Blume–Capel model on the breathing pyrochlore lattice, with J₁, J₂ and D

The infinite breathing pyrochlore lattice has sites (0,0,0), (2,2,0), (2,0,2), (0,2,2), repeated with periods (5,5,0), (5,0,5) and (0,5,5), with metric R² = x² + y² + z². Each site has a spin S = 0 or ±1, and H = Σ J SᵢSⱼ + Σ D Sᵢ², counting each pair once, with couplings labelled by symmetry class.

class | R² | example | pairs per site
1 | 8 | (0,0,0) to (2,2,0) | 3/2
2 | 18 | (−3,−3,0) to (0,0,0) | 3/2

Bound the ground-state energy per site, E₀, for (J₁, J₂, D) = (3, 3, 4), (3, 1, 1), (−4, 1, 2) and (3, −2, 2).

With spatial averages Q = ⟨S²⟩ and C = ⟨SᵢSⱼ⟩, the energy per site is E = (3/2)J₁C₁ + (3/2)J₂C₂ + DQ. An inequality that holds in every state of a small cluster can be averaged over all the cluster's symmetry images. That makes it a linear constraint on these moments in any configuration, periodic or not. Below, a, b, c, … are the values on a cluster's sites, in order, and brackets give the classes of their pairs. Each step adds a constraint that the last optimum violates, and minimizes E again. The steps were picked from a wider search, with the final certificate known.

For (3, 3, 4), E = 4Q + (9/2)C₁ + (9/2)C₂. Term by term, E ≥ −9 at the moments (Q, C₁, C₂) = (0, −1, −1).
On the pair a (0,0,0), b (2,2,0) [in class 1], a² + b² + 2ab ≥ 0 in all 3² states, so L₁ = Q + C₁ ≥ 0. It was −1 at the last optimum; now linear programming gives E ≥ −5 at (1, −1, −1).
On the equilateral triangle a (−3,0,−3), b (−3,−3,0), c (0,0,0) [all pairs in class 2], ab + ac + bc ≥ −1 in all 3³ states, so L₂ = 1 + 3C₂ ≥ 0. It was −2; now E ≥ −2 at (1, −1, −1/3).
On (0,0,0), (2,2,0), (2,0,2) [all pairs in class 1], a² + b² + c² + 2ab + 2ac + 2bc ≥ 0 in all 3³ states, so L₃ = Q + 2C₁ ≥ 0. It was −1; now E ≥ −3/2 at (0, 0, −1/3).
On the sites of L₂, a² + b² + c² + 2ab + 2ac + 2bc ≥ 0 in all 3³ states, so L₄ = Q + 2C₂ ≥ 0. It was −2/3; now E ≥ −1/3 at (2/3, −1/3, −1/3).
On the regular tetrahedron a (0,−3,−3), b (−3,0,−3), c (−3,−3,0), d (0,0,0), add these lines, whose means follow the arrows:
  a² + b² + c² + d² → 4Q
  2(ab + ac + ad + bc + bd + cd) → 12C₂
Over 3⁴ states the least sum is 0, so L₅ = Q + 3C₂ ≥ 0. It was −1/3; now E ≥ 0 at (0, 0, 0).
The certificate is E = (9/4)L₃ + (3/2)L₅ + (1/4)Q, in which no term is negative. From above, a search of periodic cells suggests S = 0 everywhere. Per cell SᵢSⱼ sums to 0 over 6 and 0 over 6 pairs, which matches the optimum, so E₀ = 0.
Relative to the ordering energy (a uniformly random configuration’s energy minus this one’s), 8/3, the gap went 338%, 188%, 75%, 56%, 13%, 0, and dropping one constraint reopens it to 75% (L₃) or 13% (L₅). For general couplings the multipliers are 3J₁/4 on L₃, J₂/2 on L₅ and (4D − 3J₁ − 2J₂)/4 on Q. Varying D alone, the proof holds for D ≥ 15/4.

For (3, 1, 1), E = Q + (9/2)C₁ + (3/2)C₂. With L₁ to L₅, E ≥ −7/4 at (1, −1/2, −1/3).
On the sites of L₃, ab + ac + bc ≥ −1 in all 3³ states, so L₆ = 1 + 3C₁ ≥ 0. It was −1/2; now E ≥ −7/6 at (2/3, −1/3, −2/9).
On the regular tetrahedron a (0,0,0), b (2,2,0), c (2,0,2), d (0,2,2), add:
  a² + b² + c² + d² → 4Q
  2(ab + ac + ad + bc + bd + cd) → 12C₁
Over 3⁴ states the least sum is 0, so L₇ = Q + 3C₁ ≥ 0. It was −1/3; now E ≥ −1 at (1, −1/3, −1/3).
The certificate is E + 1 = (1/2)L₅ + (3/2)L₇ + (1 − Q). Take S = −1 where z ≡ 2 mod 5; otherwise S = +1 (4-site cell). Per cell SᵢSⱼ sums to −2 over 6 and −2 over 6 pairs, which matches the optimum, so E₀ = −1.
Relative to the ordering energy, 2/3 + 1 = 5/3, the gap went 45%, 10%, 0, and dropping one constraint reopens it to 10% (L₇). Dropping just L₅ costs nothing. As C₂ = −1/3 + (1/3)L₅ + (1/3)(1 − Q), any configuration within ε of E₀ has −1/3 ≤ C₂ ≤ −1/3 + (2/3)ε.

For (−4, 1, 2), E = 2Q − 6C₁ + (3/2)C₂. With L₁ to L₇, E ≥ −6 at (0, 1, 0).
On the sites of L₁, the integer N = a−b has ⟨N⟩ = 0 and ⟨N²⟩ = 2Q − 2C₁, so N(N−1) ≥ 0 gives L₈ = Q − C₁ ≥ 0. It was −1; now E ≥ −9/2 at (1, 1, −1/3).
The certificate is E + 9/2 = (1/2)L₅ + (3/2)L₈ + (9/2)(1 − C₁). Take S = −1 where y ≡ 0 mod 2; otherwise S = +1 (8-site cell). Per cell SᵢSⱼ sums to 12 over 12 and −4 over 12 pairs, which matches the optimum, so E₀ = −9/2.
Relative to the ordering energy, 4/3 + 9/2 = 35/6, the gap went 26%, 0, and dropping one constraint reopens it to 26% (L₈). Dropping just L₅ costs nothing. The simpler choice of S = −1 everywhere has moments (1, 1, 1), so the certificate's nonzero term is L₅ = 4, and it lies (1/2)·4 = 2 above the lower bound.

For (3, −2, 2), E = 2Q + (9/2)C₁ − 3C₂. With L₁ to L₈, E ≥ −3 at (0, 0, 1).
On (−3,−3,0), (0,0,0) [in class 2], (b−a)(b−a−1) ≥ 0 gives L₉ = Q − C₂ ≥ 0. It was −1; now E ≥ −5/2 at (1, −1/3, 1).
The certificate is E + 5/2 = (3/2)L₇ + (1/2)L₉ + (5/2)(1 − C₂). Take S = −1 where y ≡ 0, 7 mod 10; otherwise S = +1 (8-site cell). Per cell SᵢSⱼ sums to −4 over 12 and 12 over 12 pairs, which matches the optimum, so E₀ = −5/2.
Relative to the ordering energy, 4/3 + 5/2 = 23/6, the gap went 13%, 0, and dropping one constraint reopens it to 13% (L₉). Dropping just L₇ costs nothing. For general couplings the multipliers are J₁/2 on L₇, (2D − J₁)/2 on L₉ and (J₁ − 3J₂ − 2D)/2 on (1 − C₂). Varying J₂ alone, the proof holds for J₂ ≤ −1/3. Above −1/3 the structure is beaten by S = 0 everywhere, with moments (0, 0, 0).

The searches whose results were kept took 0.2 s.